The anatomy of a DQG certificate for chlorotrifluoromethane (CClF₃) with C–Cl at 3 Å, (8e, 8o)

The model geometry is C3v, with these bond lengths in Å: each C–F 1.32; C–Cl 1.77. Angle: F1–C–F2 108°. From there C–Cl is set to 3 Å, the pieces moving rigidly. H is the Coulomb Hamiltonian of 8 electrons in the 8 natural orbitals of a ¹A′ CASSCF/6-31G solution, with 21 inner orbitals (14 a′, 7 a″) kept full. This finite model is defined by its integrals in double precision, and its lower bounds say nothing about the continuum.

Orbitals (Cs labels; main atomic weights):
1 (a′): σ(C–F); F 2p 65%, C 2s 31%
2 (a′): σ(C–F1); F1 2p 48%, C 2p 25%
3 (a″): σ(C–F2, C–F3); F2/F3 2p 72%, C 2p 25%
4 (a′): σ(C–Cl); Cl 3p 54%, C 2p 28%
5 (a′): σ*(C–Cl); Cl 3p 45%, C 2p 30%
6 (a′): σ*(C–F); C 2s 34%, F 2p 29%, C 2p 20%, non-valence 10%
7 (a′): σ*(C–F1); C 2p 55%, F1 2p 14%, non-valence 14%
8 (a″): σ*(C–F2, C–F3); C 2p 55%, F2/F3 2p 23%, non-valence 14%

The determinant Φ with occupations |22220000⟩ lies at −795.3434 hartree. E is H's lowest singlet eigenvalue, in millihartree (mEh) from there, and −E will be called the correlation energy. Which spin and symmetry blocks of the D, Q and G conditions carry the lower bound, and which squares hold its slack?

Energy bounds are rounded outwards (lower ones down, upper ones up). The gaps and percentages that follow come from the printed numbers, except the channels' shares in Φ and Ψ, which are rounded to add up to 100%.

⟨H⟩ is linear in the one- and two-electron density matrices (the moments), so its minimum under conditions that every state obeys is a lower bound, here certified in interval arithmetic. The minimizing moments are called the optimum. With annihilators a, occupations n = a†a and their total N, ⟨B†B⟩ ≥ 0 for any linear combination B of monomials aa (D), a†a† (Q) or a†a (G). For aaa (T1) or a†aa (T2), the three-electron terms cancel in ⟨B†B + BB†⟩ ≥ 0. T2′ is ⟨B†B + CC†⟩ ≥ 0, where C is of type a†aa and B adds single annihilators to it. The moments are spin-invariant, and obey the sum rules ⟨X(N − 8)⟩ = ⟨XS_z⟩ = 0 for X = 1 or a†a. So the 8 electrons form 10 singlet and 18 triplet pairs, as do the 8 holes. The singlet operators are P(p,q) = (a_p↑a_q↓ + a_q↑a_p↓)/√2, P(p,p) = a_p↑a_p↓ and C(p,q) = (a†_p↑a_q↑ + a†_p↓a_q↓)/√2, and the triplets are represented by R(p,q) = a_p↑a_q↑ and M(p,q) = a†_p↑a_q↓. Each condition thus splits into a singlet and a triplet channel, which are matrices with a row for each operator.

Full CI (924 ¹A′ functions) gives a state Ψ with the leading weights |22220000⟩ 0.714, |22202000⟩ 0.250, |11220110⟩ 0.0034, |12120101⟩ 0.0034, |20220020⟩ 0.0028, |22020002⟩ 0.0028 and occupations 1.981, 1.974, 1.974, 1.481, 0.521, 0.026, 0.022, 0.022. Ψ proves E ≤ −193.556 and is numerically exact, so a lower bound's gap to that is its own slack. DQG gives E ≥ −210.73 in 0.6 s, a gap of 17.174 mEh, or 8.9% of the correlation energy.

The multipliers found write H − L = Σ w B†B, with L the bound and w ≥ 0 in mEh, up to the sum rules and the spin average. So in Φ the squares add up to −L = 210.73 mEh. These are the largest, with the leading terms of each normalized B (all such details are uncertified).
block | terms of B that annihilate Φ | its other terms | w | ⟨B†B⟩ in Φ | product
G singlet A′ | 0.47 C(5,5) + 0.45 C(4,5) − 0.31 C(6,6) + … | 0.47 C(4,4) + 0.27 C(5,4) − 0.18 C(1,1) − 0.15 C(2,2) − 0.15 C(3,3) + … | 677 | 0.073 | 49.4
G singlet A′ | 0.55 C(2,7) − 0.55 C(3,8) − 0.50 C(1,6) + … | 0.12 C(4,4) − 0.09 C(5,4) + 0.08 C(7,2) − 0.08 C(8,3) − 0.08 C(6,1) + … | 1212 | 0.030 | 36.4
G singlet A′ | 0.59 C(4,5) − 0.36 C(1,6) + 0.36 C(1,4) + … | 0.34 C(5,4) − 0.18 C(4,4) + 0.10 C(1,1) + … | 251 | 0.12 | 30.1
Q singlet A′ | 0.67 P†(4,4) + 0.62 P†(4,5) + … | 0.40 P†(5,5) + … | 117 | 0.16 | 18.7
That is 64% of the sum.

In Ψ they add up to the gap, and the bound would be exact if every B annihilated Ψ. These are the largest there.
block | terms of B that annihilate Φ | its other terms | w | ⟨B†B⟩ in Ψ | product
D singlet A′ | 0.66 P(7,7) + 0.66 P(8,8) − 0.15 P(4,5) + … | 0.09 P(4,4) + 0.07 P(1,1) + 0.06 P(2,2) + 0.06 P(3,3) − 0.05 P(1,4) | 342 | 0.0035 | 1.20
G singlet A′ | 0.59 C(4,5) − 0.36 C(1,6) + 0.36 C(1,4) + … | 0.34 C(5,4) − 0.18 C(4,4) + 0.10 C(1,1) + … | 251 | 0.0036 | 0.904
Q singlet A′ | 0.82 P†(1,1) + 0.37 P†(2,2) + 0.37 P†(3,3) + … | 0.08 P†(6,6) + 0.07 P†(7,7) + 0.07 P†(8,8) + 0.06 P†(5,5) + 0.02 P†(5,6) | 298 | 0.0030 | 0.894
G triplet A′ | 0.59 M(1,6) − 0.49 M(2,7) + 0.49 M(3,8) + … | 0.07 M(7,2) − 0.07 M(8,3) − 0.06 M(6,1) − 0.04 M(6,4) − 0.02 M(5,4) + … | 842 | 0.00097 | 0.817
That is 22% of the sum.

Each channel's share of those two sums, over all its squares before rounding, and the bound without it:
channel | rows | in Φ | in Ψ | E ≥ without it | factor on the gap
D singlet | 36 | 7% | 22% | −217.8 | ×1.41
D triplet | 28 | < 1% | 3% | −210.81 | ×1.00
Q singlet | 36 | 14% | 13% | −213.7 | ×1.17
Q triplet | 28 | < 1% | < 1% | −210.76 | ×1.00
G singlet | 64 | 64% | 40% | −447 | ×14.8
G triplet | 64 | 15% | 22% | −221.0 | ×1.60

Without the G singlet, the optimum violates G, for example on orbitals 1 [σ(C–F)], 4 [σ(C–Cl)], 5 [σ*(C–Cl)] and 6 [σ*(C–F)]. Take B₁ = a†₅↑a₄↑, B₂ = a†₄↓a₅↓ and B₃ = a†₁↑a₆↑.
rounded mean of | Ψ | optimum
B₁†B₁ = n₄↑(1−n₅↑) = n₄↑ − n₄↑n₅↑ | 0.738 | 0.731
B₂†B₂ = (1−n₄↓)n₅↓ = n₅↓ − n₄↓n₅↓ | 0.259 | 0.268
B₃†B₃ = (1−n₁↑)n₆↑ = n₆↑ − n₁↑n₆↑ | 0.005 | 0.046
B₁†B₂ = a†₄↑a₅↑a†₄↓a₅↓ = a†₄↑a†₄↓a₅↓a₅↑ | −0.435 | −0.439
B₁†B₃ = a†₄↑a₅↑a†₁↑a₆↑ = −a†₁↑a†₄↑a₆↑a₅↑ | −0.003 | −0.157
B₂†B₃ = a†₅↓a₄↓a†₁↑a₆↑ = −a†₁↑a†₅↓a₆↑a₄↓ | 0.002 | −0.048
For B = B₁ + B₂ + B₃, the last column gives ⟨B†B⟩ = 0.731 + 0.268 + 0.046 − 2×0.439 − 2×0.157 − 2×0.048 = −0.243, against 0.130 in Ψ.

Without the G triplet, the optimum violates G, for example on orbitals 4 [σ(C–Cl)] and 6 [σ*(C–F)]. Take B₁ = a†₄↑a₄↓ and B₂ = a†₆↑a₆↓.
rounded mean of | Ψ | optimum
B₁†B₁ = (1−n₄↑)n₄↓ = n₄↓ − n₄↑n₄↓ | 0.0014 | 0.0011
B₂†B₂ = (1−n₆↑)n₆↓ = n₆↓ − n₆↑n₆↓ | 0.0077 | −0.0006
B₁†B₂ = a†₄↓a₄↑a†₆↑a₆↓ = a†₄↓a†₆↑a₆↓a₄↑ | 0.0000 | 0.0025
The last column's −0.0006 for B₂ is already impossible, and the cross term makes it worse. For B = B₁ − B₂, ⟨B†B⟩ = 0.0011 − 0.0006 − 2×0.0025 = −0.0045, against 0.0091 in Ψ.

Without the D singlet, the optimum violates D, for example on orbitals 4 [σ(C–Cl)], 5 [σ*(C–Cl)] and 7 [σ*(C–F1)]. Take B₁ = a₇↓a₇↑ and B₂ = a₅↓a₄↑.
rounded mean of | Ψ | optimum
B₁†B₁ = n₇↑n₇↓ | 0.005 | 0.008
B₂†B₂ = n₄↑n₅↓ | 0.002 | 0.002
B₁†B₂ = a†₇↑a†₇↓a₅↓a₄↑ | 0.000 | 0.023
In the last column the cross term's size exceeds the Cauchy–Schwarz limit √(0.008×0.002) = 0.004. For B = B₁ − B₂, ⟨B†B⟩ = 0.008 + 0.002 − 2×0.023 = −0.036, against 0.007 in Ψ.

Without the Q singlet, the optimum violates Q, for example on orbitals 2 [σ(C–F1)], 4 [σ(C–Cl)] and 5 [σ*(C–Cl)]. Take B₁ = a†₅↑a†₅↓, B₂ = a†₄↑a†₄↓ and B₃ = a†₂↑a†₂↓.
rounded mean of | Ψ | optimum
B₁†B₁ = (1−n₅↑)(1−n₅↓) = 1 − n₅↑ − n₅↓ + n₅↑n₅↓ | 0.738 | 0.736
B₂†B₂ = (1−n₄↑)(1−n₄↓) = 1 − n₄↑ − n₄↓ + n₄↑n₄↓ | 0.258 | 0.259
B₃†B₃ = (1−n₂↑)(1−n₂↓) = 1 − n₂↑ − n₂↓ + n₂↑n₂↓ | 0.007 | 0.009
B₁†B₂ = a₅↓a₅↑a†₄↑a†₄↓ = a†₄↑a†₄↓a₅↓a₅↑ | −0.435 | −0.435
B₁†B₃ = a₅↓a₅↑a†₂↑a†₂↓ = a†₂↑a†₂↓a₅↓a₅↑ | −0.004 | −0.016
B₂†B₃ = a₄↓a₄↑a†₂↑a†₂↓ = a†₂↑a†₂↓a₄↓a₄↑ | 0.002 | −0.036
For B = B₁ + 2B₂ + 2B₃, the last column gives ⟨B†B⟩ = 0.736 + 4×0.259 + 4×0.009 − 4×0.435 − 4×0.016 − 8×0.036 = −0.284, against 0.058 in Ψ.

Dropping a single symmetry block of G gives these lower bounds, and factors on the gap.
symmetry | rows | singlet | triplet
A′ | 40 | −446 (×14.7) | −220.0 (×1.54)
A″ | 24 | −218.2 (×1.43) | −213.06 (×1.14)

Adding three-index channels to DQG, one at a time:
added | rows | E ≥ | gap closed | seconds
T1 doublet | 168 | −197.87 | 75% | 1.2
T1 quartet | 56 | −209.11 | 9.4% | 0.6
T2′ doublet | 520 | −193.836 | 98% | 7.3
T2′ quartet | 224 | −198.43 | 72% | 1.6
all four | 968 | −193.836 | 98% | 10